Diffusion coefficient of a lattice gas whose particles have two internal states

Each site of an infinite chain is empty (0) or holds one particle, in state X or Y. Strings of adjacent sites change at these rates, which add where two rules make the same change:
X0 ⇌ 0X: 4 both ways
XY ⇌ YX: 1 both ways
X0 ⇌ Y0: 1/2 forward, 1 back
0X ⇌ 0Y: 1/2 forward, 1 back
In equilibrium the sites are independent, and 0, X, Y have probabilities 1/2, 1/3, 1/6. Particles are conserved, so there is no gap: if nothing else is conserved, hydrodynamics predicts that a wave of small wave number k relaxes at the rate Dk². Bound the Green–Kubo coefficient D.

Bounds are rounded outwards (lower ones down, upper ones up). Percentages come from the printed bounds, and the one after “at least” is rounded down.

The density is 1/2, and the particle number's variance per site is χ = 1/4. By the Varadhan–Spohn formula, Dχ is the infimum of ΣPc(d + δG)². The sum is over the forward moves, of probability P, rate c and particle displacement d, and δG is the change in any weighted count G of local patterns. G = 0 gives Dχ ≤ (1/6)(4) = 2/3, so D ≤ 8/3.

Upper bounds. Let N count a pattern, with * for any site. Scaling one count optimally removes b²/A, where b = ΣPc·d·δG and A = ΣPc·δG². For G = N(XY) − N(YX), the flux Pc splits by (d, δG), apart from (0, 0), as (0, −2): 1/72, (0, −1): 5/72, (0, 1): 1/24, (1, 0): 25/54, (1, 1): 5/27, (1, 2): 1/54. The distinct gains from a pattern of up to 3 sites that contains no 0, alone or less its mirror image:
G | b | A | D ≤
N(XY) | 1/9 | 121/648 | 2.403
N(XXY) | 1/27 | 379/5832 | 2.583
N(XYY) | 1/54 | 413/11664 | 2.628
N(XY) − N(YX) | 2/9 | 23/54 | 2.203
N(XXY) − N(YXX) | 2/27 | 31/243 | 2.495
N(XYY) − N(YYX) | 1/27 | 241/3888 | 2.579
Together, N(XY) − N(YX) and N(X*Y) − N(Y*X) have A = [[46,−23], [−23,55]]/108 and b = (2/9, 0). The weights −A⁻¹b = (−440/667, −8/29) remove b·A⁻¹b, and give D ≤ 2.081.

Lower bounds. Take other reversible rates a, of either sign, on the same moves, such that forward minus backward rates in a window equal h(window less its last site) − h(window less its first). Then ΣPa·δG = 0 for every G, and Cauchy–Schwarz gives Dχ ≥ (ΣPad)²/Σ(Pa²/c).
With each rule padded to 2 sites, take a = 7 for X0→0X (c = 4), 4 for XY→YX (c = 1), −1 for X0→Y0 (c = 1/2), 1 for 0X→0Y (c = 1/2). Here c counts only the rules as padded. Then h = 6[X] + 2[Y], where brackets test a pattern. So Dχ ≥ (7/6)²/(259/72), and D ≥ 56/37.
With each rule padded to 4 sites, take a = 53 for 0X00→00X0 (c = 4), 46 for 0X0X→00XX (c = 4), 41 for 0X0Y→00XY (c = 4), 46 for XX00→X0X0 (c = 4), 39 for XX0X→X0XX (c = 4), 34 for XX0Y→X0XY (c = 4), 41 for YX00→Y0X0 (c = 4), 34 for YX0X→Y0XX (c = 4), 29 for YX0Y→Y0XY (c = 4), 12 for 0XY0→0YX0 (c = 1), 16 for 0XYX→0YXX (c = 1), 14 for 0XYY→0YXY (c = 1), 16 for XXY0→XYX0 (c = 1), 20 for XXYX→XYXX (c = 1), 18 for XXYY→XYXY (c = 1), 14 for YXY0→YYX0 (c = 1), 18 for YXYX→YYXX (c = 1), 16 for YXYY→YYXY (c = 1), −2 for 0X00→0Y00 (c = 1/2), 2 for 0X0X→0Y0X (c = 1/2), 2 for 0X0Y→0Y0Y (c = 1/2), −10 for XX00→XY00 (c = 1/2), −6 for XX0X→XY0X (c = 1/2), −6 for XX0Y→XY0Y (c = 1/2), −9 for YX00→YY00 (c = 1/2), −5 for YX0X→YY0X (c = 1/2), −5 for YX0Y→YY0Y (c = 1/2), 2 for 00X0→00Y0 (c = 1/2), 10 for 00XX→00YX (c = 1/2), 9 for 00XY→00YY (c = 1/2), −2 for X0X0→X0Y0 (c = 1/2), 6 for X0XX→X0YX (c = 1/2), 5 for X0XY→X0YY (c = 1/2), −2 for Y0X0→Y0Y0 (c = 1/2), 6 for Y0XX→Y0YX (c = 1/2), 5 for Y0XY→Y0YY (c = 1/2). Here c counts only the rules as padded. Then h = 51[*X*] − 15[*XX] − 19[*XY] + 4[*Y*] + 16[*YX] + 14[*YY] + 3[X*X] + 8[X*Y] − 15[XX*] + 12[XXX] + 11[XXY] + 16[XY*] − 23[XYX] − 24[XYY] + 8[Y*X] + 8[Y*Y] − 19[YX*] + 11[YXX] + 13[YXY] + 14[YY*] − 24[YYX] − 22[YYY]. So Dχ ≥ (133/18)²/(77399/648), and D ≥ 1.828.

Optimizing over all patterns, or all such rates, within a window:
sites | independent choices of a | D ≥ | D ≤ | seconds
2 | 2 | 1.513 | 2.203 | <0.01
3 | 2 | 1.513 | 2.071 | <0.01
4 | 8 | 1.828 | 2.028 | 0.05
5 | 16 | 1.850 | 2.014 | 0.4
6 | 54 | 1.939 | – | 0.5

So 1.939 ≤ D ≤ 2.014, a width of 3.7% of the upper bound. The uncorrelated estimate G = 0 is too high by at least 32%. With the same rates at other densities (a on 5 sites, G on 4):
density | bound from G = 0 | D ≥ | D ≤
1/10 | 2.667 | 2.515 | 2.544
1/4 | 2.667 | 2.274 | 2.356
3/4 | 2.667 | 1.410 | 1.679
9/10 | 2.667 | 1.140 | 1.456